Choosing moments to bound the energy of an acyclic C₁₄H₁₆ non-Kekulé diradical in the Pariser–Parr–Pople model

The molecule is C₁₄H₁₆, with the SMILES [CH2]C(=C)C(C([CH2])=C)=C(C=C)C=CC=C. Its 14 carbons, numbered in that order, have one π orbital each, and the 13 bonds are 1–2–3, 4–5–6, 8–9–10, 11–12–13–14, 2–4, 4–8, 5–7 and 8–11. The Hamiltonian is H = −t Σ hᵢⱼ + U Σ nᵢ↑nᵢ↓ + Σ Vᵢⱼ(nᵢ − 1)(nⱼ − 1), where hᵢⱼ = Σσ (c†ᵢσ cⱼσ + h.c.) hops along a bond. Here t = 2.4 eV and U = 11.26 eV. The geometry is idealized as flat, with bonds of 1.4 Å and 120° angles; 1–2–4–5, 2–4–5–7, 2–4–8–9, 4–8–9–10, 4–8–11–12, 8–11–12–13 and 11–12–13–14 are trans. The last sum has each pair of atoms once. At r Å apart, Vᵢⱼ is Ohno's form U/√(1 + (Ur/14.4)²) rounded to 0.01 eV, which at the shortest distances gives 7.59 eV at 1.40 Å, 5.25 eV at 2.425 Å and 4.68 eV at 2.80 Å.

E₀ is the lowest energy of this finite lattice model with 14 π electrons. Which of 11 families of constraints raise a lower bound on it most?

Bounds are rounded outwards (lower ones down, upper ones up). Unless stated otherwise, gaps and percentages come from the printed numbers.

The Hückel levels are ±5.482, ±4.202, ±3.394 (twice), ±1.885, ±0.764 and 0 (twice) eV, so 14 free electrons leave an open shell, with two in the two orbitals at 0 eV, at a total of −38.24 eV. With the interaction, the best determinant found, with Sᶻ = 1, gives E₀ ≤ −25.406 eV, and a matrix-product state of bond dimension 200 gives E₀ ≤ −27.041 eV. Their difference, 1.635 eV, serves as the correlation energy.

A ground state makes the matrix ⟨A†B⟩ positive semidefinite for A, B in any list of operators, and has ⟨A†(Σnᵢ − 14)⟩ = 0, so the least ⟨H⟩ under these conditions is a lower bound. The first list has 1, cᵢσ, nᵢ, nᵢ↑nᵢ↓, cᵢ↑cᵢ↓, the spins Sᵢ and their adjoints. Averaging over spin rotations and particle–hole conjugation leaves 426 unknown moments, and the bound is −38.242 eV, which up to rounding is no better than dropping the interaction. No state has the optimal moments found. They make atom 13 empty, single and double with probabilities p₀ = 0.000, p₁ = 1.000 and p₂ = 0.000, for which Cauchy–Schwarz limits √(⟨h₁₂,₁₃⟩² + ⟨h₁₃,₁₄⟩²) to √(8p₁)(√p₀ + √p₂) = 0.00, yet they have √(0.978² + 1.732²) = 1.99.

At atom 2 the equations of motion are
  [c₂↑, H] = −2.4c₁↑ − 2.4c₃↑ − 2.4c₄↑ + 11.26n₂↓c₂↑ + φc₂↑,
  [n₂↓c₂↑, H] = 11.26n₂↓c₂↑ + φn₂↓c₂↑ − 2.4(n₂↓c₁↑ − S⁻₂c₁↓ + c†₁↓c₂↑c₂↓) − 2.4(n₂↓c₃↑ − S⁻₂c₃↓ + c†₃↓c₂↑c₂↓) − 2.4(n₂↓c₄↑ − S⁻₂c₄↓ + c†₄↓c₂↑c₂↓),
where φ = 7.59(n₁ − 1) + 7.59(n₃ − 1) + 7.59(n₄ − 1) + 5.25(n₅ − 1) + … is the potential of the other atoms.
They suggest some of these 11 candidates, each taken together with adjoints, spin-rotated images and i ↔ j:
- Hubbard operators: nᵢ↓cᵢ↑ on the 14 atoms
- singlet pairs: cᵢ↑cⱼ↓ − cᵢ↓cⱼ↑ on the 13 bonds
- triplet pairs: cᵢ↑cⱼ↑ on the 13 bonds
- spin-dressed electrons: Sᶻᵢcⱼ↑ + S⁻ᵢcⱼ↓ on the 13 bonds
- charge-dressed electrons: nᵢcⱼ↑ on the 13 bonds
- exchange operators: Sᵢ·Sⱼ on the 13 bonds
- spin-dressed Hubbard operators: Sᶻᵢ(nⱼ↓ − ½)cⱼ↑ + S⁻ᵢ(nⱼ↑ − ½)cⱼ↓ on the 13 bonds
- distant spin dressings: Sᶻᵢcₖ↑ + S⁻ᵢcₖ↓ on the 16 pairs i, k two bonds apart
- distant charge dressings: nᵢcₖ↑ on the 16 pairs i, k two bonds apart
- two-site density matrices: ρ ⪰ 0 on the 13 bonds
- three-site density matrices: ρ ⪰ 0 on the 16 connected triples

Each round tries every candidate left. The table gives the share of the remaining gap that it closes, and the best is kept. A row ends when its family is kept, and too large means over 3500 moments. We stop after five rounds. Figures for sets whose bounds aren't printed use unrounded values.

candidate | round 1 | round 2 | round 3 | round 4 | round 5
Hubbard operators | 55% | 29% | 18% | 29% | 34%
singlet pairs | 32% | 17% | 15% | 16% | 8%
triplet pairs | 0% | 1% | <0.1% | 0% | 0%
spin-dressed electrons | 0% | 33%
charge-dressed electrons | 42% | 13% | 19%
exchange operators | 0% | 3% | 0% | 0% | 0%
spin-dressed Hubbard operators | 0% | 10% | 13% | 5% | too large
distant spin dressings | 0% | 11% | 6% | 9% | too large
distant charge dressings | 0% | 5% | 6% | 31%
two-site density matrices | 27% | 0% | 0% | 0% | 0%
three-site density matrices | 55%

round | added | moments | largest block | seconds for the kept set | E₀ ≥ | gap/correlation energy
1 | three-site density matrices | 1015 | 15 | 3.0 | −32.038 | 306%
2 | spin-dressed electrons | 1263 | 40 | 4.6 | −30.411 | 206%
3 | charge-dressed electrons | 1759 | 66 | 6.9 | −29.775 | 167%
4 | distant charge dressings | 2719 | 98 | 15 | −28.940 | 116%
5 | Hubbard operators | 3240 | 112 | 30 | −28.294 | 77%

The spin-dressed electrons work together with the three-site density matrices: they raise the bound by under 0.001 eV in round 1, but by 1.627 eV in round 2. Once the three-site density matrices are in, the gain from Hubbard operators falls from 6.171 eV to 1.428 eV. Leaving one family out of the final set multiplies its gap by 1.10 (three-site density matrices), 1.37 (spin-dressed electrons), 1.92 (charge-dressed electrons), 1.55 (distant charge dressings) and 1.52 (Hubbard operators).

Here are some uncertified moments of the optima found, beside the trial state's.

moment | round 1 | round 2 | round 5 | trial state
⟨n₁↑n₁↓⟩ | 0.083 | 0.113 | 0.109 | 0.110
⟨n₂↑n₂↓⟩ | 0.143 | 0.184 | 0.208 | 0.202
⟨n₃↑n₃↓⟩ | 0.084 | 0.113 | 0.113 | 0.107
⟨n₄↑n₄↓⟩ | 0.098 | 0.169 | 0.180 | 0.184
⟨n₅↑n₅↓⟩ | 0.143 | 0.185 | 0.209 | 0.202
⟨h₁₂⟩ | 1.177 | 1.169 | 1.205 | 1.226
⟨h₂₃⟩ | 1.191 | 1.183 | 1.217 | 1.214
⟨h₂₄⟩ | 0.995 | 0.945 | 0.796 | 0.717
⟨h₄₅⟩ | 1.004 | 0.938 | 0.800 | 0.716
⟨h₄₈⟩ | 1.129 | 1.150 | 1.200 | 1.298
⟨S₁·S₂⟩ | −0.348 | −0.208 | −0.234 | −0.252
⟨S₂·S₃⟩ | −0.347 | −0.211 | −0.233 | −0.249
⟨S₂·S₄⟩ | −0.330 | −0.110 | −0.106 | −0.082
⟨S₄·S₅⟩ | −0.327 | −0.108 | −0.106 | −0.082

The mean occupations per one-electron orbital, each rounded on its own, are:

level | round 1 | round 2 | round 5 | trial state
−5.482 | 1.991 | 1.984 | 1.979 | 1.973
−4.202 | 1.991 | 1.968 | 1.967 | 1.955
−3.394 | 1.977 | 1.966 | 1.952 | 1.933
−1.885 | 1.980 | 1.949 | 1.912 | 1.897
−0.764 | 1.948 | 1.912 | 1.653 | 1.736
0.000 | 1.000 | 1.000 | 1.000 | 1.000
0.764 | 0.052 | 0.088 | 0.348 | 0.265
1.885 | 0.020 | 0.051 | 0.088 | 0.103
3.394 | 0.023 | 0.034 | 0.048 | 0.067
4.202 | 0.009 | 0.032 | 0.033 | 0.045
5.482 | 0.009 | 0.016 | 0.021 | 0.027

With the multipliers checked in interval arithmetic, the families kept give −28.294 ≤ E₀ ≤ −27.041 eV. For the plain Hubbard model on the same graph, in units of t, here is the bracket with the first list and Hubbard operators, and the share of it that one more family closes.

model | Hubbard, U = 1t | Hubbard, U = 2t | Hubbard, U = 4t
E₀ ≤ | −12.976 | −10.591 | −7.291
E₀ ≥ | −13.335 | −11.366 | −8.590
singlet pairs | 0% | 0% | 0%
triplet pairs | 0% | 0% | 0%
spin-dressed electrons | 61% | 59% | 57%
charge-dressed electrons | 16% | 18% | 20%
exchange operators | 0% | 0% | 0%
spin-dressed Hubbard operators | 15% | 20% | 30%
distant spin dressings | 62% | 50% | 35%
distant charge dressings | 22% | 13% | 6%
two-site density matrices | 0% | 0% | 0%
three-site density matrices | 41% | 37% | 37%